Bounds on the addition energy of a seven-site piece of the square lattice in the Hubbard model

The sites, with one orbital each, lie on a square grid:

 1   2   3   4
 5       6   7

The seven nearest-neighbour bonds are 1–2–3–4, 6–7, 1–5, 3–6 and 4–7. The Hamiltonian is H = −Σ tᵢⱼhᵢⱼ + U Σ nᵢ↑nᵢ↓, where hᵢⱼ = Σσ (c†ᵢσ cⱼσ + h.c.) hops along a bond. The hopping tᵢⱼ is −0.3 on the diagonals 2–5, 2–6, 3–7 and 4–6, and 1 on the other bonds, with U = 6.

E(N) is the lowest energy of this finite lattice model with N electrons and any spin. We bound Δ = E(7) + E(5) − 2E(6).

Bounds are rounded outwards (lower ones down, upper ones up). Differences and percentages come from the printed numbers.

The one-electron levels are −1.8507, −1.3488, −0.7467, −0.3000, 0.1797, 1.5196 and 2.5469, so six free electrons close a shell below a gap of 0.4467. Site by site, the frontier orbitals are (0.36, −0.35, −0.37, −0.02, 0.62, 0.22, 0.42) at −0.7467 and (0, 0, 0.20, −0.68, 0, 0.68, −0.20) at −0.3000.

energy | N = 5 | N = 6 | N = 7 | second difference
free electrons | −7.1457 | −7.8924 | −8.1924 | 0.4467
least interaction energy | 0 | 0 | 0 | 0
best determinant found (upper bounds) | −4.168 | −3.287 | −2.229 | 0.177
Lanczos vector (upper bounds) | −4.619 | −3.948 | −2.834 | 0.443

The Lanczos vectors have spins 1/2, 0 and 1/2. To prove Δ > 0, lower bounds on E(5) and E(7) must add up to more than 2×(−3.948) = −7.896. For each N we minimize ⟨H⟩ over moments for which ⟨A†B⟩ is a positive semidefinite matrix and ⟨A†(Σnᵢ − N)⟩ = 0, and verify the dual solution in interval arithmetic. For N = 5 and 7 every multiplet has a member with total Sᶻ = ½, so that is fixed too. Operators that lead to an impossible sector are set to annihilate the state. Rung 0 draws A and B from 1, cᵢσ, nᵢ, nᵢ↑nᵢ↓, cᵢ↑cᵢ↓ and the spins Sᵢ, and each later rung adds a family, all together with adjoints, spin-rotated images and i ↔ j.

rung | added | most moments | seconds | E(5) ≥ | E(6) ≥ | E(7) ≥ | Δ ≥ | Δ ≤
0 | – | 294 | 0.1 | −7.146 | −7.879 | −8.171 | −7.421 | 8.305
1 | nᵢ↓cᵢ↑ on the 7 sites | 420 | 0.1 | −5.728 | −5.341 | −3.520 | −1.352 | 3.229
2 | Sᶻᵢcⱼ↑ + S⁻ᵢcⱼ↓ on the 7 nearest-neighbour bonds | 876 | 0.7 | −5.064 | −4.569 | −3.120 | −0.288 | 1.685
3 | Sᶻᵢcₖ↑ + S⁻ᵢcₖ↓ on the 6 pairs i, k two bonds apart | 1495 | 2.7 | −4.918 | −4.358 | −2.941 | 0.037 | 1.263
4 | three-site density matrices, ρ ⪰ 0 on the 8 connected triples | 2503 | 16 | −4.809 | −4.197 | −2.922 | 0.165 | 0.941
5 | Sᶻᵢ(nⱼ↓ − ½)cⱼ↑ + S⁻ᵢ(nⱼ↑ − ½)cⱼ↓ on the 7 nearest-neighbour bonds | 3139 | 28 | −4.727 | −4.098 | −2.872 | 0.297 | 0.743
6 | c†c and cc on all 21 pairs (the D, Q and G conditions) | 4376 | 63 | −4.720 | −4.095 | −2.870 | 0.306 | 0.737

Rung 3 is the first to prove Δ > 0. By the last, six electrons are favoured over both 5 and 7 for every chemical potential between −3.948 + 4.720 = 0.772 and −2.870 + 3.948 = 1.078. Rung 5 shows that the determinants' 0.177 is too low. The last brackets on the three energies are 0.101, 0.147 and 0.036 wide, which makes that on Δ 0.431 wide, or 97% of the trial states' |Δ|.

Rung 4 gives these bounds when it is told less about the sector.

rung 4 with | E(5) ≥ | E(6) ≥ | E(7) ≥ | Δ ≥ | Δ ≤
no condition on Sᶻ | −4.819 | −4.197 | −2.944 | 0.133 | 0.941
only ⟨Σnᵢ⟩ = N | −4.819 | −4.199 | −2.945 | 0.132 | 0.945

These are some of the last rung's uncertified moments, with the trial states' in brackets.

moment | N = 5 | N = 6 | N = 7
⟨n₁⟩ | 0.689 (0.696) | 0.878 (0.878) | 1.009 (1.009)
⟨n₂⟩ | 0.747 (0.760) | 0.813 (0.768) | 0.992 (0.991)
⟨n₃⟩ | 0.735 (0.729) | 0.803 (0.773) | 1.004 (1.003)
⟨n₄⟩ | 0.664 (0.619) | 0.833 (0.820) | 1.000 (1.000)
⟨n₅⟩ | 0.764 (0.798) | 0.926 (0.932) | 0.998 (0.999)
⟨n₆⟩ | 0.715 (0.710) | 0.875 (0.922) | 0.996 (0.996)
⟨n₇⟩ | 0.687 (0.688) | 0.871 (0.907) | 1.001 (1.002)
Σ⟨nᵢ↑nᵢ↓⟩ | 0.142 (0.158) | 0.243 (0.252) | 0.375 (0.368)

Around other electron numbers, rung 4 gives:

N | E(N) ≥ | E(N) ≤ | Δ ≥ | trial Δ | Δ ≤
2 | −3.290 | −3.282 | – | – | –
3 | −4.377 | −4.347 | 0.495 | 0.582 | 0.642
4 | −4.909 | −4.830 | 0.474 | 0.694 | 0.852
5 | −4.809 | −4.619 | 0.132 | 0.460 | 0.840
6 | −4.197 | −3.948 | 0.165 | 0.443 | 0.941
7 | −2.922 | −2.834 | 2.891 | 3.285 | 3.461
8 | 1.420 | 1.565 | 0.391 | 0.561 | 0.851
9 | 6.443 | 6.525 | 0.057 | 0.232 | 0.396
10 | 11.687 | 11.717 | – | – | –